Testing six moments of four fermion modes

The c are fermion operators, and n = c†c. Does any state have these means?
  (a) ⟨n₁n₄⟩ = 0.05, ⟨n₂n₃⟩ = 0.25, ⟨n₃n₄⟩ = 0.8, ⟨n₃c†₂c₄⟩ = 0.1, ⟨n₄c†₁c₃⟩ = −0.2, ⟨c†₁c†₄c₃c₂⟩ = −0.05
  (b) ⟨n₁n₄⟩ = 0.4, ⟨n₂n₃⟩ = 0.3, ⟨n₃n₄⟩ = 0.2, ⟨n₃c†₂c₄⟩ = −0.2, ⟨n₄c†₁c₃⟩ = −0.2, ⟨c†₁c†₄c₃c₂⟩ = 0
  (c) ⟨n₁n₄⟩ = 0.26, ⟨n₂n₃⟩ = 0.14, ⟨n₃n₄⟩ = 0.36, ⟨n₃c†₂c₄⟩ = −0.08, ⟨n₄c†₁c₃⟩ = 0.24, ⟨c†₁c†₄c₃c₂⟩ = −0.08
  (d) ⟨n₁n₄⟩ = 0.64, ⟨n₂n₃⟩ = 0.04, ⟨n₃n₄⟩ = 0.16, ⟨n₃c†₂c₄⟩ = −0.08, ⟨n₄c†₁c₃⟩ = 0.32, ⟨c†₁c†₄c₃c₂⟩ = 0.06

(a) For A = x₁·c₄c₁ + x₂·c₃c₂ + x₃·c₄c₃ with real x, every state has ⟨A†A⟩ = xᵀMx ≥ 0 (the D condition). Here Mᵢⱼ is the real part of ⟨Oᵢ†Oⱼ⟩, for the operators O in A. The given means are real, so the adjoint of each operator has the same mean:
  M₁₁ = ⟨n₁n₄⟩; M₁₂ = ⟨c†₁c†₄c₃c₂⟩; M₁₃ = ⟨n₄c†₁c₃⟩
  M₂₂ = ⟨n₂n₃⟩; M₂₃ = −⟨n₃c†₂c₄⟩
  M₃₃ = ⟨n₃n₄⟩
With the given numbers, M = [[0.05, −0.05, −0.2], [−0.05, 0.25, −0.1], [−0.2, −0.1, 0.8]]. No principal 2 × 2 minor is negative. Completing squares,
  20xᵀMx = (x₁ − x₂ − 4x₃)² + (2x₂ − 3x₃)² − 9x₃².

The squared forms are independent, so a negative coefficient makes xᵀMx negative for some x, and no state has these means. For example, A = 3c₄c₁ + c₃c₂ + c₄c₃ demands 9⟨n₁n₄⟩ + ⟨n₂n₃⟩ + ⟨n₃n₄⟩ − 2⟨n₃c†₂c₄⟩ + 6⟨n₄c†₁c₃⟩ + 6⟨c†₁c†₄c₃c₂⟩ ≥ 0, but 9·0.05 + 0.25 + 0.8 − 2·0.1 + 6·(−0.2) + 6·(−0.05) = −0.2.

(b) With the given numbers, M = [[0.4, 0, −0.2], [0, 0.3, 0.2], [−0.2, 0.2, 0.2]]. Completing squares,
  10xᵀMx = (2x₁ − x₃)² + (2x₂ + x₃)² − x₂².

No state has these means: A = c₄c₁ − c₃c₂ + 2c₄c₃ demands ⟨n₁n₄⟩ + ⟨n₂n₃⟩ + 4⟨n₃n₄⟩ + 4⟨n₃c†₂c₄⟩ + 4⟨n₄c†₁c₃⟩ − 2⟨c†₁c†₄c₃c₂⟩ ≥ 0, but 0.4 + 0.3 + 4·0.2 + 4·(−0.2) + 4·(−0.2) = −0.1.

(c) With the given numbers, M = [[0.26, −0.08, 0.24], [−0.08, 0.14, 0.08], [0.24, 0.08, 0.36]]. Completing squares,
  50xᵀMx = (1/7)(−4x₁ + 7x₂ + 4x₃)² + (25/21)(3x₁ + 4x₃)² − (10/3)x₃².

No state has these means: A = c₄c₁ + c₃c₂ − c₄c₃ demands ⟨n₁n₄⟩ + ⟨n₂n₃⟩ + ⟨n₃n₄⟩ + 2⟨n₃c†₂c₄⟩ − 2⟨n₄c†₁c₃⟩ + 2⟨c†₁c†₄c₃c₂⟩ ≥ 0, but 0.26 + 0.14 + 0.36 + 2·(−0.08) − 2·0.24 + 2·(−0.08) = −0.04.

(d) With the given numbers, M = [[0.64, 0.06, 0.32], [0.06, 0.04, 0.08], [0.32, 0.08, 0.16]]. Completing squares,
  50xᵀMx = (1/2)(3x₁ + 2x₂ + 4x₃)² + (5/22)(11x₁ + 4x₃)² − (40/11)x₃².

No state has these means: A = c₄c₁ + c₃c₂ − 2c₄c₃ demands ⟨n₁n₄⟩ + ⟨n₂n₃⟩ + 4⟨n₃n₄⟩ + 4⟨n₃c†₂c₄⟩ − 4⟨n₄c†₁c₃⟩ + 2⟨c†₁c†₄c₃c₂⟩ ≥ 0, but 0.64 + 0.04 + 4·0.16 + 4·(−0.08) − 4·0.32 + 2·0.06 = −0.16.